Temple and Schur bounds for Cu₅ as a cubane with a dangling site

All 5 sites are Cu²⁺ (s = 1/2). H = Σ J Sᵢ·Sⱼ over 7 bonds (model values, cm⁻¹):
J = 80 on 2–4
J = 60 on 1–2, 1–3, 1–4, 2–3, 3–4
J = −20 on 4–5
Bound E(S), the lowest energy of total spin S, and find the ground state's spin.

Bounds are rounded outwards (lower ones down, upper ones up), and the squared elements w and the terms of Schur's sum are rounded up. Errors and differences come from the printed numbers.

With S(…) summing spins, H is H₀ = 80 S₂·S₄ + 60 S₁·S(2,4) + 60 S(1,2,4)·S₃ plus V = −20 S₄·S₅. If S(2,4), S(1,2,4) and S(1,2,3,4) have spins a, b and c, H₀ has Kambe's levels ε = 10 a(a+1) + 30 c(c+1) − 105. Also −20 S₄·S₅ ≥ −20×(1/2)×(1/2) = −5.

By Weyl, a sector's nth level is at least its nth ε − 5; ρ is this bound for n = 2. Its first Kambe state has ⟨H⟩ = η ≥ E, where each bond of V adds J × projection factors × the dot product of the groups it joins. V's squared elements w to other states follow from 6j symbols, and only nonzero ones are listed. Temple gives E ≥ η − Σw/(ρ − η) if η < ρ. The Schur complement gives E ≥ L if L < ρ and Σ w/(ε − 5 − L) ≤ η − L.

S = 1/2, 5 multiplets: (a, b, c) = (0, 1/2, 0) at ε = −105, (1, 1/2, 0) at −85, (0, 1/2, 1) at −45, (1, 1/2, 1) at −25, …
  η = −105 + 0 = −105, and ρ = −90.
  To (1, 1/2, 1) at −25: w = 20²×1/16 = 25
  To (1, 3/2, 1) at −25: w = 20²×1/8 = 50
  Temple: E ≥ −105 − 75/15 ≥ −110.000.
  Schur: L = −105.988 works, as 25/75.988 + 50/75.988 ≤ 0.329 + 0.658 = 0.987 ≤ 0.988.

S = 3/2, 4 multiplets: (a, b, c) = (0, 1/2, 1) at ε = −45, (1, 1/2, 1) at −25, (1, 3/2, 1) at −25, (1, 3/2, 2) at 95.
  η = −45 + 0 = −45, and ρ = −30.
  To (1, 1/2, 1) at −25: w = 20²×1/48 < 8.334
  To (1, 3/2, 1) at −25: w = 20²×1/96 < 4.167
  To (1, 3/2, 2) at 95: w = 20²×5/32 = 62.5
  Temple: E ≥ −45 − 75.001/15 ≥ −50.001.
  Schur: L = −46.23 works, as 8.334/16.23 + 4.167/16.23 + 62.5/136.23 ≤ 0.5135 + 0.2568 + 0.4588 = 1.2291 ≤ 1.23.

Diagonalization certifies −105.8258 ≤ E(1/2) ≤ −105.8257. Errors from that upper end, relative to η − E ≈ −105 + 105.8257 = 0.8257, with Schur and Ritz keeping the lowest Kambe states exactly:
  Weyl: ≥ −110 (506%)
  Temple: ≥ −110.000 (506%)
  1 to 3 states: ≥ −105.988 (20%), ≤ −105 (100%)
Second-order perturbation theory, −105 − 25/80 − 50/80 ≈ −105.938, is too low by 14% of η − E.

For other spins Weyl gives E(5/2) ≥ 90 from (1, 3/2, 2). So S = 1/2 is lowest, by between −46.23 + 105.8257 = 59.5957 and −45 + 105.8258 = 60.8258 cm⁻¹.